Borromean windows of AAABB and its parts, in exponential wells

Particles move in the three-dimensional continuum at zero total momentum, with H = Σkᵢpᵢ² + gΣxᵢⱼ v(rᵢⱼ), p = −i∇ and v(r) = −exp(−r). Here k = ħ²/2m is 1/5 for A and 1 for B, and x is 0.17 for AA, 1 for AB and 0.83 for BB. Like particles are bosons. For AAA, AAB, ABB, AAAB, AABB and AAABB, numbered as written, bound the critical g above which H has negative spectrum. Which can be bound while none of their parts is?

Bounds are rounded outwards (lower ones down, upper ones up), which can only narrow a proved window. The table's ratios come from the printed bounds, and are also rounded outwards.

Counting nodes at zero energy shows that p² + gv first binds at g₀ ∈ [1.4457, 1.4458]. So a pair binds at g₀(kᵢ + kⱼ)/x, which is in [3.401, 3.402] for AA, [1.734, 1.735] for AB and [3.483, 3.484] for BB.
If the kinetic energy T is at least Σaᵢⱼpᵢⱼ², with each pᵢⱼ conjugate to rᵢⱼ, then H ≥ 0 for g ≤ g₀ min(a/x). The naive shares (kᵢ + kⱼ)/(number of bodies − 1) drop each pair's overall motion, and Hall and Post's (kᵢ + kⱼ)(mᵢ + mⱼ)/Σm do not. Better still, take a simplex with squared edges Dᵢⱼ, put (Dⱼₗ − Dᵢₗ)/2Dᵢⱼ of each spectator's pₗ into pᵢⱼ, match T whenever pᵢ = −pⱼ and the rest vanish, and tune D until a is nearly proportional to x. Shares and their equations are exact rationals, used unrounded, and decimals of a/x are rounded down. In the other direction, a trial state has negative energy above g = ⟨T⟩/⟨−Σxv⟩.

AAA. For AA, the naive a/x = 20/17 gives 1.700, and Hall and Post's 1.568 gives 2.266. A Gaussian with ⟨r²⟩ ≈ 15.1 has ⟨T⟩ ≤ 0.1195 and ⟨Σxv⟩ ≤ −0.03485, so its energy is negative from g = 3.429.

AAB. For AA and AB, the naive a/x = (20/17, 3/5) gives 0.867, and Hall and Post's (2.139, 0.6545) gives 0.946. Edges D₁₂ = 24 and D₁₃ = 31 give p₁₂ = (p₁ − p₂)/2 and p₁₃ = (p₁ − p₃)/2 + (7/62)p₂. Matching needs
a₁₂ + 0.2997 a₁₃ ≈ 0.4
(1/4) a₁₂ + 1.3757 a₁₃ ≈ 1.2
so T = 0.14656 p₁₂² + 0.84568 (p₁₃² + p₂₃²). Now a/x ≥ (0.8621, 0.8456), and nothing binds up to 1.222. A Gaussian with ⟨r²⟩ ≈ (12.1, 15.4) has ⟨T⟩ ≤ 0.2740 and ⟨Σxv⟩ ≤ −0.1478, so its energy is negative from g = 1.854.

ABB. For AB and BB, the naive a/x = (3/5, 1.204) gives 0.867, and Hall and Post's (36/35, 0.6884) gives 0.995. Edges D₁₂ = 12 and D₂₃ = 19 give p₁₂ = (p₁ − p₂)/2 + (7/24)p₃ and p₂₃ = (p₂ − p₃)/2. Matching needs
1.0434 a₁₂ + (1/4) a₂₃ ≈ 1.2
1.2535 a₁₂ + a₂₃ ≈ 2
so T ≈ 0.9589 (p₁₂² + p₁₃²) + 0.7981 p₂₃². Now a/x ≥ (0.9588, 0.9615), and nothing binds up to 1.386. A Gaussian with ⟨r²⟩ ≈ (13.8, 21.5) has ⟨T⟩ ≤ 0.3970 and ⟨Σxv⟩ ≤ −0.1885, so its energy is negative from g = 2.107.

AAAB. For AA and AB, the naive a/x = (0.7843, 2/5) gives 0.578, and Hall and Post's (25/17, 9/20) gives 0.650. Edges D₁₂ = 23 and D₁₄ = 28 give p₁₂ = (p₁ − p₂)/2 and p₁₄ = (p₁ − p₄)/2 + (5/56)(p₂ + p₃). Matching needs
(3/2) a₁₂ + 0.3374 a₁₄ ≈ 0.4
(1/2) a₁₂ + 1.6945 a₁₄ ≈ 1.2
so T ≈ 0.1150 (p₁₂² + p₁₃² + p₂₃²) + 0.6742 (p₁₄² + p₂₄² + p₃₄²). Now a/x ≥ (0.6766, 0.6742), and nothing binds up to 0.974. A Gaussian with ⟨r²⟩ ≈ (12.9, 15.6) has ⟨T⟩ ≤ 0.3528 and ⟨Σxv⟩ ≤ −0.2391, so its energy is negative from g = 1.476.

AABB. For AA, AB and BB, the naive a/x = (0.7843, 2/5, 0.8032) gives 0.578, and Hall and Post's (1.960, 3/5, 0.4016) gives 0.580. Edges D₁₂ = 35, D₁₃ = 54 and D₃₄ = 79 give p₁₂ = (p₁ − p₂)/2, p₁₃ = (p₁ − p₃)/2 + (19/108)p₂ + (25/108)p₄ and p₃₄ = (p₃ − p₄)/2. Matching needs
a₁₂ + 0.4201 a₁₃ ≈ 0.4
(1/4) a₁₂ + 1.5321 a₁₃ + (1/4) a₃₄ ≈ 1.2
2.1403 a₁₃ + a₃₄ ≈ 2
so T ≈ 0.1174 p₁₂² + 0.6727 (p₁₃² + p₁₄² + p₂₃² + p₂₄²) + 0.5603 p₃₄². Now a/x ≥ (0.6906, 0.6726, 0.6750), and nothing binds up to 0.972. A Gaussian with ⟨r²⟩ ≈ (9.85, 14.8, 21.3) has ⟨T⟩ ≤ 0.4964 and ⟨Σxv⟩ ≤ −0.3359, so its energy is negative from g = 1.478.

AAABB. For AA, AB and BB, the naive a/x = (10/17, 3/10, 0.6024) gives 0.433, and Hall and Post's (1.384, 0.4235, 0.2834) gives only 0.409. Edges D₁₂ = 49, D₁₄ = 70 and D₄₅ = 97 give p₁₂ = (p₁ − p₂)/2, p₁₄ = (p₁ − p₄)/2 + (3/20)(p₂ + p₃) + (27/140)p₅ and p₄₅ = (p₄ − p₅)/2. Matching needs
(3/2) a₁₂ + 0.49 a₁₄ = 0.4
(1/2) a₁₂ + 1.9430 a₁₄ + (1/4) a₄₅ ≈ 1.2
2.8803 a₁₄ + a₄₅ ≈ 2
so T ≈ 0.09197 (p₁₂² + p₁₃² + p₂₃²) + 0.5348 (p₁₄² + p₁₅² + p₂₄² + p₂₅² + p₃₄² + p₃₅²) + 0.4596 p₄₅². Now a/x ≥ (0.5409, 0.5347, 0.5537), and nothing binds up to 0.773. A Gaussian with ⟨r²⟩ ≈ (10.9, 15.2, 20.8) has ⟨T⟩ ≤ 0.5825 and ⟨Σxv⟩ ≤ −0.4951, so its energy is negative from g = 1.177.

Sums of correlated Gaussians (their number and time in brackets) give upper bounds. The last column is the critical g relative to the g at which one of the cluster's pairs first binds, so it is at most 1.
cluster | critical g ≥ | ≤, small basis | ≤, large basis | ratio
AAA | 2.266 | 2.726 (8, 0.3 s) | 2.720 (32, 4.2 s) | [0.666, 0.800]
AAB | 1.222 | 1.472 (8, 0.2 s) | 1.464 (32, 1.8 s) | [0.704, 0.845]
ABB | 1.386 | 1.640 (8, 0.2 s) | 1.624 (32, 2.1 s) | [0.798, 0.937]
AAAB | 0.974 | 1.247 (6, 0.3 s) | 1.239 (28, 6.6 s) | [0.561, 0.715]
AABB | 0.972 | 1.239 (10, 0.7 s) | 1.234 (48, 14 s) | [0.560, 0.712]
AAABB | 0.773 | 1.025 (6, 1.4 s) | 1.018 (28, 30 s) | [0.445, 0.588]
AAA is bound with no bound part for 2.720 < g ≤ 3.401. AAB is bound with no bound part for 1.464 < g ≤ 1.734. ABB is bound with no bound part for 1.624 < g ≤ 1.734. AAAB has negative spectrum before any pair does, but AAB is only excluded up to 1.222, so which of them binds first is undecided. AABB has negative spectrum before any pair does, but AAB is only excluded up to 1.222, so which of them binds first is undecided. AAABB has negative spectrum before any pair does, but AABB is only excluded up to 0.972, so which of them binds first is undecided.